Casimir inequalities for the spin-(1, ½) Heisenberg sawtooth chain

Each cell n ∈ ℤ has spins aₙ and bₙ of lengths 1 and ½ (ħ = 1), and

H = Σₙ [aₙ·bₙ + bₙ·aₙ₊₁ + aₙ·aₙ₊₁].

Bound the ground-state energy per cell, e, in exact rationals by adding angular momenta.

Bounds and percentage ranges are rounded outwards (lower ends down, upper ends up), but a fraction's decimal after ≈ is rounded to the nearest. The gap and percentages come from the printed bounds.

Averaged over n, let x = ⟨aₙ·bₙ + bₙ·aₙ₊₁⟩/2 and y = ⟨aₙ·aₙ₊₁⟩, so that e = 2x + y. A block here is two groups of spins, with one coupling inside each and one between them. The pairs in a group of total length A add up to [A(A + 1) − Σs(s + 1)]/2, and groups of lengths A ≥ B have a scalar product in [−B(A + 1), AB]. A block's lowest level, averaged over its images under the lattice's symmetries, is a linear inequality on the means, and a linear program combines these.

Single bonds give x ≥ −1 and y ≥ −2, so e ≥ −2 − 2 = −4.

Blocks of three spins:
- (a₁ + b₁ + a₂)² ≥ 3/4 (spin ½ or more) puts its three pairs' sum at or above (3/4 − 2×2 − 3/4)/2, so 2x + y ≥ −2 (the last optimum had −4).
Then e = (2x + y) ≥ −2. An optimal point is x = −1/2, y = −1. Such blocks of four, five or six gain nothing in x and y alone.

Bring in the uncoupled p = ⟨bₙ·bₙ₊₁⟩, q = ⟨aₙ·bₙ₊₁ + bₙ·aₙ₊₂⟩/2 and r = ⟨aₙ·aₙ₊₂⟩, which must cancel in the end:
- With a₁ + a₂ of length 0, 1 or 2, 4 b₁·(a₁ + a₂) + a₁·a₂ is at least 0 − 2 = −2, −4 − 1 = −5 or −6 + 1 = −5, so 8x + y ≥ −5.
- With a₁ + b₁ + b₂ + a₃ of length 0, 1, 2 or 3, 2 a₂·(a₁ + b₁ + b₂ + a₃) + a₁·b₁ + a₁·b₂ + a₁·a₃ + b₁·b₂ + b₁·a₃ + b₂·a₃ is at least 0 − 11/4 = −11/4, −4 − 7/4 = −23/4, −6 + 1/4 = −23/4 or −8 + 13/4 = −19/4, so 6x + 4y + p + 2q + r ≥ −23/4.
- With a₁ + b₁ and b₂ + a₃ of lengths (½, ½), (½, 3/2), (3/2, ½) or (3/2, 3/2), −3 (a₁ + b₁)·(b₂ + a₃) + a₁·b₁ + 3 b₂·a₃ is at least −3/4 − 1 − 3 = −19/4, −9/4 − 1 + 3/2 = −7/4, −9/4 + 1/2 − 3 = −19/4 or −27/4 + 1/2 + 3/2 = −19/4, so 4x − 3p − 6q − 3r ≥ −19/4.
Then e = (1/37)(8x + y) + (9/37)(6x + 4y + p + 2q + r) + (3/37)(4x − 3p − 6q − 3r) ≥ −5/37 − 207/148 − 57/148 = −71/37 ≈ −1.9189. An optimal point is x = −19/37, y = −33/37, p = 1/4, q = 6/37, r = 12/37.

All two-group blocks of up to six among seven consecutive spins (ordered a₁, b₁, a₂, …), with 9 unknowns, give e ≥ −1.9158 from 5 inequalities, a separate certificate that is not printed. The uncoupled p, q and r were picked with hindsight, by trying subsets of the means in this program's certificate.

From above, take products of blocks in which two groups at full length are coupled to their least total spin. The projection theorem gives the moments, and a bond between blocks has their product. Periods of 1, 2, 3 and 4 cells were searched.
- Single spins, repeated every two cells: point a₁, b₂ up and b₁, a₂ down. Then x = (−2×1/2 + 2×1/2)/4 = 0 and y = −1, so e ≤ −1.
- Pairs, repeated every two cells: couple a₁ with b₁ to total spin ½, pointing up, so that ⟨a₁·b₁⟩ = −1, ⟨aᶻ₁⟩ = 2/3 and ⟨bᶻ₁⟩ = −1/6; likewise a₂ with b₂, pointing down. Then x = (−2×1 + 2×1/9)/4 = −4/9 and y = −4/9, so e ≤ −4/3 ≈ −1.3333.
- Up to five spins, repeated every two cells: couple a₁ + b₂ (spin 3/2) with b₁ + a₂ (spin 3/2) to a singlet, so that, for example, ⟨a₁·a₂⟩ = −5/3, ⟨b₁·b₂⟩ = −5/12 and ⟨a₁·b₁⟩ = −5/6. Then x = (−2×5/6 + 1/2 + 0)/4 = −7/24 and y = (−5/3 + 0)/2 = −5/6, so e ≤ −17/12 ≈ −1.4167.

Numerically, locally translation-invariant density matrices on 9 spins certify e ≥ −1.703 (2 s for the best cluster tried), and a matrix-product state of bond dimension 32 certifies e ≤ −1.659 (2 s). The gap between the rational bounds −1.9158 (from all two-group blocks) and −17/12 is 0.499, about 30% of |e| ≈ 1.659. By the numerical bounds, the rational lower bound's own error is 42 to 52% of that gap.

The matrix-product state has x = −0.2957, y = −1.0684, p = −0.1025, q = 0.2436 and r = 0.3005 (uncertified). Its excess over −71/37 is the sum of each inequality's slack times its multiplier:

inequality | slack | multiplier | product
8x + y ≥ −5 | 1.5660 | 1/37 | 0.0423
6x + 4y + p + 2q + r ≥ −23/4 | 0.3874 | 9/37 | 0.0942
4x − 3p − 6q − 3r ≥ −19/4 | 1.5116 | 3/37 | 0.1226

These products, from the rounded means, add up to 0.2591.

With coupling J on the y bonds, e = 2x + Jy. Keep to coupled pairs. Other blocks then matter too:
- a₁·a₂ ≤ 1×1, so y ≤ 1.
- a₂·(a₁ + a₃) ≥ −1×(2 + 1), so y ≥ −3/2.

J | optimal x, y | e ≥
0 to 1/4 | −3/4, 1 | −3/2 + J
1/4 to 1 | −1/2, −1 | −1 − J
1 to 4 | −1/4, −3/2 | −1/2 − (3/2)J